Power iteration with two-sided bounds for hard-core bosons on a triangle with a tail

The bonds ⟨ij⟩ are 1–2, 1–3, 2–3, 3–4. N bosons, at most one to a site, have H = Σ [V nᵢnⱼ − t(bᵢ†bⱼ + bⱼ†bᵢ)]. Enclose the lowest eigenvalue E₀ for
  (a) N = 2; t = 2; V = −1 on 1–2 and 8 elsewhere
  (b) N = 2; t = 1 on 1–2 and 3 elsewhere; V = 3 on 1–2, 3–4 and −1 elsewhere
  (c) N = 2; t = 1; V = 2 on 3–4 and 3 elsewhere
  (d) N = 2; t = 2; V = 1

Bounds are rounded outwards (lower ones down, upper ones up). Percentages come from the rounded numbers as printed.

(a) No off-diagonal element is positive, so by Perron–Frobenius some ground state is nonnegative and has every symmetry. Up to the site permutation (1 2), the amplitudes (with their weights) are ψ₁ on 1100 (1), ψ₂ on 1010 (2), ψ₃ on 1001 (2), ψ₄ on 0011 (1). The weight w counts the configurations that share an amplitude. H is symmetric for the squared norm Σ wψ², and ⟨H⟩ = Σ wψ(Hψ)/Σ wψ². On the amplitudes, H acts as
  (Hψ)₁ = −ψ₁ − 4ψ₂
  (Hψ)₂ = −2ψ₁ + 6ψ₂ − 2ψ₃
  (Hψ)₃ = −2ψ₂ − 2ψ₃ − 2ψ₄
  (Hψ)₄ = −4ψ₃ + 8ψ₄

For any positive ψ, E₀ lies between the least and the greatest ratio Hψ/ψ (Collatz–Wielandt), taken entry by entry. A well-chosen constant minus H amplifies the ground state. Apply 8 − H repeatedly, removing common factors. Each row gives valid bounds, rounded outwards, with the first entry that sets each, and the best are kept:
ψ | Hψ | least ratio | greatest ratio
(1, 1, 1, 1) | (−5, 2, −6, 4) | −6.0000 (ψ₃) | 4.0000 (ψ₄)
(13, 6, 14, 4) | (−37, −18, −48, −24) | −6.0000 (ψ₄) | −2.8461 (ψ₁)
(141, 66, 160, 56) | (−405, −206, −564, −192) | −3.5250 (ψ₃) | −2.8723 (ψ₁)
The last ψ has ⟨H⟩ = (−57105 − 27192 − 180480 − 10752)/(19881 + 8712 + 51200 + 3136) ≤ −3.3224.

Hence −3.525 ≤ E₀ ≤ −3.3224, a gap of 8.7% of the trial energy's depth below the best unsymmetrized configuration (at −1). Numerically (uncertified) E₀ ≈ −3.3707, so the lower bound has 76% of the slack.

(b) Now
  (Hψ)₁ = 3ψ₁ − 6ψ₂
  (Hψ)₂ = −3ψ₁ − 2ψ₂ − 3ψ₃
  (Hψ)₃ = −3ψ₂ − ψ₃ − 3ψ₄
  (Hψ)₄ = −6ψ₃ + 3ψ₄

Apply 4 − H repeatedly:
ψ | Hψ | least ratio | greatest ratio
(1, 1, 1, 1) | (−3, −8, −7, −3) | −8.0000 (ψ₂) | −3.0000 (ψ₁)
(7, 12, 11, 7) | (−51, −78, −68, −45) | −7.2858 (ψ₁) | −6.1818 (ψ₃)
(79, 126, 112, 73) | (−519, −825, −709, −453) | −6.5697 (ψ₁) | −6.2054 (ψ₄)
The last ψ has ⟨H⟩ = (−41001 − 207900 − 158816 − 33069)/(6241 + 31752 + 25088 + 5329) ≤ −6.4432.

Hence −6.5697 ≤ E₀ ≤ −6.4432, a gap of 2.3% of the trial energy's depth below the best unsymmetrized configuration (at −1). Numerically E₀ ≈ −6.4468, so the lower bound has 97% of the slack.

(c) Now
  (Hψ)₁ = 3ψ₁ − 2ψ₂
  (Hψ)₂ = −ψ₁ + 2ψ₂ − ψ₃
  (Hψ)₃ = −ψ₂ − ψ₃ − ψ₄
  (Hψ)₄ = −2ψ₃ + 2ψ₄

Apply 2 − H repeatedly:
ψ | Hψ | least ratio | greatest ratio
(1, 1, 1, 1) | (1, 0, −3, 0) | −3.0000 (ψ₃) | 1.0000 (ψ₁)
(1, 2, 5, 2) | (−1, −2, −9, −6) | −3.0000 (ψ₄) | −1.0000 (ψ₁)
(3, 6, 19, 10) | (−3, −10, −35, −18) | −1.8422 (ψ₃) | −1.0000 (ψ₁)
(9, 22, 73, 38) | (−17, −38, −133, −70) | −1.8889 (ψ₁) | −1.7272 (ψ₂)
(35, 82, 279, 146) | (−59, −150, −507, −266) | −1.8293 (ψ₂) | −1.6857 (ψ₁)
The last ψ has ⟨H⟩ = −348407/191671 ≤ −1.8177.

Hence −1.8293 ≤ E₀ ≤ −1.8177, a gap of 0.64% of the trial energy's depth below the best unsymmetrized configuration (at 0). Numerically E₀ ≈ −1.8178, so the lower bound has over 99% of the slack.

(d) Now
  (Hψ)₁ = ψ₁ − 4ψ₂
  (Hψ)₂ = −2ψ₁ − ψ₂ − 2ψ₃
  (Hψ)₃ = −2ψ₂ − 2ψ₃ − 2ψ₄
  (Hψ)₄ = −4ψ₃ + ψ₄

Apply 2 − H repeatedly:
ψ | Hψ | least ratio | greatest ratio
(1, 1, 1, 1) | (−3, −5, −6, −3) | −6.0000 (ψ₃) | −3.0000 (ψ₁)
(5, 7, 8, 5) | (−23, −33, −40, −27) | −5.4000 (ψ₄) | −4.6000 (ψ₁)
(33, 47, 56, 37) | (−155, −225, −280, −187) | −5.0541 (ψ₄) | −4.6969 (ψ₁)
(221, 319, 392, 261) | (−1055, −1545, −1944, −1307) | −5.0077 (ψ₄) | −4.7737 (ψ₁)
The last ψ has ⟨H⟩ = −3084088/627812 ≤ −4.9124.

Hence −5.0077 ≤ E₀ ≤ −4.9124, a gap of 1.9% of the trial energy's depth below the best unsymmetrized configuration (at 0). Numerically E₀ ≈ −4.9142, so the lower bound has 98% of the slack.